³⁴P in the s1/2–d3/2–f7/2 shell model with a quadrupole force

³⁴P is modelled as one proton and five neutrons outside an inert ²⁸Si core, in the finite basis of the orbits 1s1/2, 0d3/2 and 0f7/2 at ε = 0, 1.3 and 3.6 MeV. They interact only through the force −0.25 MeV·(r₁r₂/b²)² P₂(cos θ₁₂) between distinct nucleons, for oscillator orbitals of length b. Bound the ground-state energy E, the lowest of 2,776 levels.

After allowing for any numerical error, bounds are rounded outwards (lower ones down, upper ones up). Gaps come from the printed numbers.

Some diagonal elements of the interaction V, in MeV:
d3/2–d3/2, J = 0…3: −0.61, −0.12, 0.37, −0.12
d3/2–f7/2, J = 2…5: −0.56, 0.19, 0.49, −0.26 (T = 0) and −0.56, 0.19, 0.49, −0.26 (T = 1)
f7/2–f7/2, J = 0…7: −1.21, −0.98, −0.56, −0.06, 0.40, 0.63, 0.40, −0.56
Between J = 0 pairs in s1/2, d3/2, f7/2, V ≈ [0, −0.71, 0; −0.71, −0.61, 0; 0, 0, −1.21].

Average over all determinants of protons (s1/2)¹, neutrons (s1/2)² (d3/2)³. Pair counts times means of the unrounded V, isospin 0 then 1, are 1.5·(−0.250) + 7.5·0.250 for s1/2–d3/2 and 3·0.204 for d3/2–d3/2, with a mean of 0 for the other 3 pairs. With Σε = 3.9, this centroid gives E ≤ 6.02.

H is the sum over 15 pairs of V + (ε₁ + ε₂)/5, whose lowest eigenvalues, with their (J, T), are at least −0.755 (0⁺, 1), −0.733 (1⁺, 0), −0.036 (1⁺, 0) and 0.159 (2⁺, 0). So E ≥ 15·(−0.755) ≥ −11.33. By Yang's bound one pair state holds at most 6·24/(2·28) = 18/7 pairs, so filling the multiplets gives E ≥ (54/7)·(−0.755) + (51/7)·(−0.733) ≥ −11.17.

Minimizing ⟨H⟩ over two-body density matrices that obey necessary conditions gives a lower bound. Coupled to good angular momentum, the matrix has 47 entries, with ⟨T²⟩ ≥ 6. D, Q and G require ⟨O†O⟩ ≥ 0 for O = aa, a†a† and a†a, and T1 and T2 require ⟨O†O + OO†⟩ ≥ 0 for a†a†a† and a†a†a, in blocks labelled by the rank, parity and isospin of O. Where a row's optimum clearly violates a block not yet imposed, one is named. The last row gives up isospin averaging, to fix exactly Z = 1 valence proton.
conditions | blocks, largest size | E ≥ | gap | violated eigenvalue | time
D | 18, 4 | −11.33 | 2153% | G(1⁺, 0): −2.8 | 20 ms
DQ | 36, 4 | −10.93 | 2101% | G(1⁺, 0): −2.0 | 30 ms
DG | 42, 5 | 2.54 | 352% | T2(1/2⁺, 1/2): −0.12 | 40 ms
DQG | 60, 5 | 2.54 | 352% | T2(1/2⁺, 1/2): −0.12 | 60 ms
+T1 | 93, 13 | 2.57 | 348% | T2(1/2⁺, 1/2): −0.088 | 0.1 s
+T2 | 132, 38 | 3.30 | 253% | – | 0.5 s
+sharp Z | 144, 76 | 4.61 | 83% | – | 6 s
From above, Hartree–Fock (0.1 s) gives 6.00 and diagonalization in the better parity sector (1,378 states, 40 ms) gives 5.25. So 4.61 ≤ E ≤ 5.25 MeV, with the lower bound from the +sharp Z row, whose own certificate isn't printed. Gaps to that upper bound are shares of 0.77 MeV, the trial state's gain below the centroid.

In the trial state, the DQG certificate's squares make up its gap of 2.71 MeV (G 65%, D 35%). Of its 24 G blocks, these matter most. Listed, from unrounded values, are the lowest eigenvalue at the DQ optimum, the MeV lost if the block is dropped, its squares' value in the trial state, and the main transitions in its leading square (where that is well determined).
block | eigenvalue | loss | value | transitions
(1⁺, 0) | −2.00 | 3.2 | 0.94 | 50% d3/2→d3/2, 47% f7/2→f7/2
(3⁻, 0) | 0.00 | 0.17 | 0.02 | 64% f7/2→s1/2, 36% f7/2→d3/2
(2⁻, 0) | 0.00 | 0.049 | 0.01 | 100% f7/2→d3/2
(2⁺, 0) | −2.00 | 0.044 | 0.06 | 70% d3/2→s1/2, 29% s1/2→d3/2
(4⁻, 0) | 0.00 | 0.034 | 0.02 | 86% f7/2→s1/2, 14% f7/2→d3/2
(0⁺, 1) | 0.00 | 0.028 | 0.32 | 48% f7/2→f7/2, 38% d3/2→d3/2, 14% s1/2→s1/2
(0⁺, 0) | 0.00 | 0.021 | 0.11 | –

The orbits' occupations (uncertified), and the number of pairs in the fullest J = 0 isotriplet, with I the total spin:
optimum | s1/2 | d3/2 | f7/2 | pairs | ⟨I²⟩
DQ | 2.00 | 4.00 | <0.001 | 15.00 | −66.0
DQG | 2.23 | 2.02 | 1.75 | 1.98 | 0.0
+T1 | 2.24 | 1.99 | 1.77 | 2.08 | 0.0
+T2 | 2.26 | 2.14 | 1.60 | 1.74 | 1.5
Hartree–Fock | 2.98 | 3.02 | 0 | 1.49 | 4.7
diagonalization | 2.63 | 2.37 | 1.00 | 1.30 | 12.0

With ⟨H⟩ ≤ 5.25 added, the last rung proves that the lowest state has, on average, 1.59 to 2.94 nucleons in s1/2, 1.36 to 3.12 in d3/2 and 0.40 to 2.22 in f7/2. So s1/2 holds at least 0.06 fewer than the 3 of simple filling.